Free energy of a mixed-spin Heisenberg cluster of seven sites

Quantum spins a, b, c, d, f, g of size 1/2 and e of size 2 have H = ΣJ S·S′ = a·e + a·f + b·d + b·e + c·d + c·e + d·g + e·f + e·g. With ħ and Boltzmann's constant 1, bound F = −T ln Z at T = 1.

Bounds are rounded outwards (lower ones down, upper ones up), and the gaps between them come from the printed numbers.

There are 2⁶ × 5 = 320 states. With X = S(S + 1) = 3/4 and 6, the means mₙ of Hⁿ over them are m₁ = 0, m₂ = ΣJ²XX′/3 = (5×(3/4)×6 + 4×(3/4)²)/3 = 33/4 and, with one triangle, aef, m₃ = (2/3)ΣΠ(JX) − ΣJ³XX′/6 = (2/3)(27/8) − (99/4)/6 = −15/8. Exact integer traces give the next ones as 2823/16, −9345/64, 1401765/256, −4816077/512.

Adding angular momenta, (a·e + a·f + e·f) ≥ −11/4, b·(d + e) ≥ −7/4, c·(d + e) ≥ −7/4 and g·(d + e) ≥ −7/4, so H ≥ −8. Parallel spins give the ceiling 6.

Z/320 is the mean over the spectrum of φ(x) = exp(−x), whose derivatives alternate in sign. A Gauss, Radau or Lobatto rule replaces the spectrum by a few weighted nodes with the same first K moments. It fixes none, one or both of those two ends as nodes, and the others are the roots of an orthogonal polynomial. By Hermite's remainder it overestimates Z if it has a node at −8, and otherwise underestimates it.
K = 2: Radau gives (33/289) φ(−8) + (256/289) φ(33/32) ≈ 340.4 + 0.3, so F ≥ −11.600.
   Radau gives (48/59) φ(−11/8) + (11/59) φ(6) ≈ 3.218 + 0.0005, so F ≤ −6.937.
K = 3: Lobatto gives (183/3236) φ(−8) + 0.8179 φ(−39/106) + (113/900) φ(6) ≈ 168.6 + 1.2 + 0.0003, so F ≥ −10.903.
   Gauss, from the roots of 44x² + 10x − 363, gives 0.480234 φ(−2.98816) + 0.5198 φ(2.761) ≈ 9.532 + 0.033, so F ≤ −8.026.
K = 4: Radau, from the roots of 1582x² − 2711x − 9885, gives 0.02801 φ(−8) + 0.6012 φ(−1.786) + 0.3708 φ(3.499) ≈ 83.50 + 3.59 + 0.01, so F ≥ −10.236.
   Radau, from the roots of 854x² + 2497x − 3879, gives 0.28857 φ(−4.0464) + 0.63576 φ(1.1225) + 0.075669 φ(6) ≈ 16.50 + 0.21 + 0.0002, so F ≤ −8.584.
K = 5: Lobatto, from the roots of 164272x² + 161834x − 863325, gives 0.01645 φ(−8) + 0.4125 φ(−2.837) + 0.5122 φ(1.852) + 0.05887 φ(6) ≈ 49.04 + 7.04 + 0.08 + 0.0001, so F ≥ −9.797.
   Gauss, from the roots of x³ + 0.83787x² − 21.196x − 5.0375, gives 0.16633 φ(−4.9300) + 0.6109 φ(−0.2361) + 0.2228 φ(4.328) ≈ 23.02 + 0.77 + 0.003, so F ≤ −8.937.
K = 6: Radau, from the roots of x³ − 1.9216x² − 16.467x + 12.205, gives 0.011248 φ(−8) + 0.2870 φ(−3.598) + 0.5490 φ(0.7045) + 0.1528 φ(4.815) ≈ 33.53 + 10.48 + 0.27 + 0.001, so F ≥ −9.559.
   Radau, from the roots of x³ + 4.67917x² − 9.96441x − 22.4852, gives 0.0890020 φ(−5.73312) + 0.4875 φ(−1.522) + 0.3764 φ(2.576) + 0.04713 φ(6) ≈ 27.50 + 2.23 + 0.03 + 0.0001, so F ≤ −9.161.

Twenty traces took 0.03 s. Gaps are relative to −T ln 320 − F, which is 3.56 at the last row's midpoint, and some odd K are skipped.
K | F ≥ | F ≤ | gap
6 | −9.559 | −9.161 | 11%
7 | −9.409 | −9.249 | 4.5%
8 | −9.367 | −9.308 | 1.7%
9 | −9.340 | −9.321 | 0.53%
10 | −9.3349 | −9.3294 | 0.15%
12 | −9.33207 | −9.33167 | 0.011%
14 | −9.331852 | −9.331832 | 0.00056%
16 | −9.33184140 | −9.33184078 | 1.7×10⁻⁵%
For the lower bound at K = 6, the bond-by-bond floor −21/2 gives −10.175, and the floor −7.89 from a certified diagonalization gives −9.539.

The susceptibility has χT = tr M²e^(−H/T)/Z, with M = ΣSᶻ. The same rules bound that trace, on the spectrum weighted by M², and it is divided by the opposite bound on Z. The mean of M² over all states is ΣX/3 = 7/2, that of M²H is (2/9)ΣJXX′ = 11/2, and higher powers of H give 541/16, 3599/32, 23975/32, 397049/128. With K = 12:
T | F ≥ | F ≤ | χT ≥ | χT ≤
4 | −24.107 | −24.106 | 2.310 | 2.311
2 | −13.544 | −13.543 | 1.523 | 1.524
1 | −9.333 | −9.331 | 0.758 | 0.759
1/2 | −8.16 | −8.12 | 0.27 | 0.33
1/4 | −8.00 | −7.80 | 0.02 | 0.48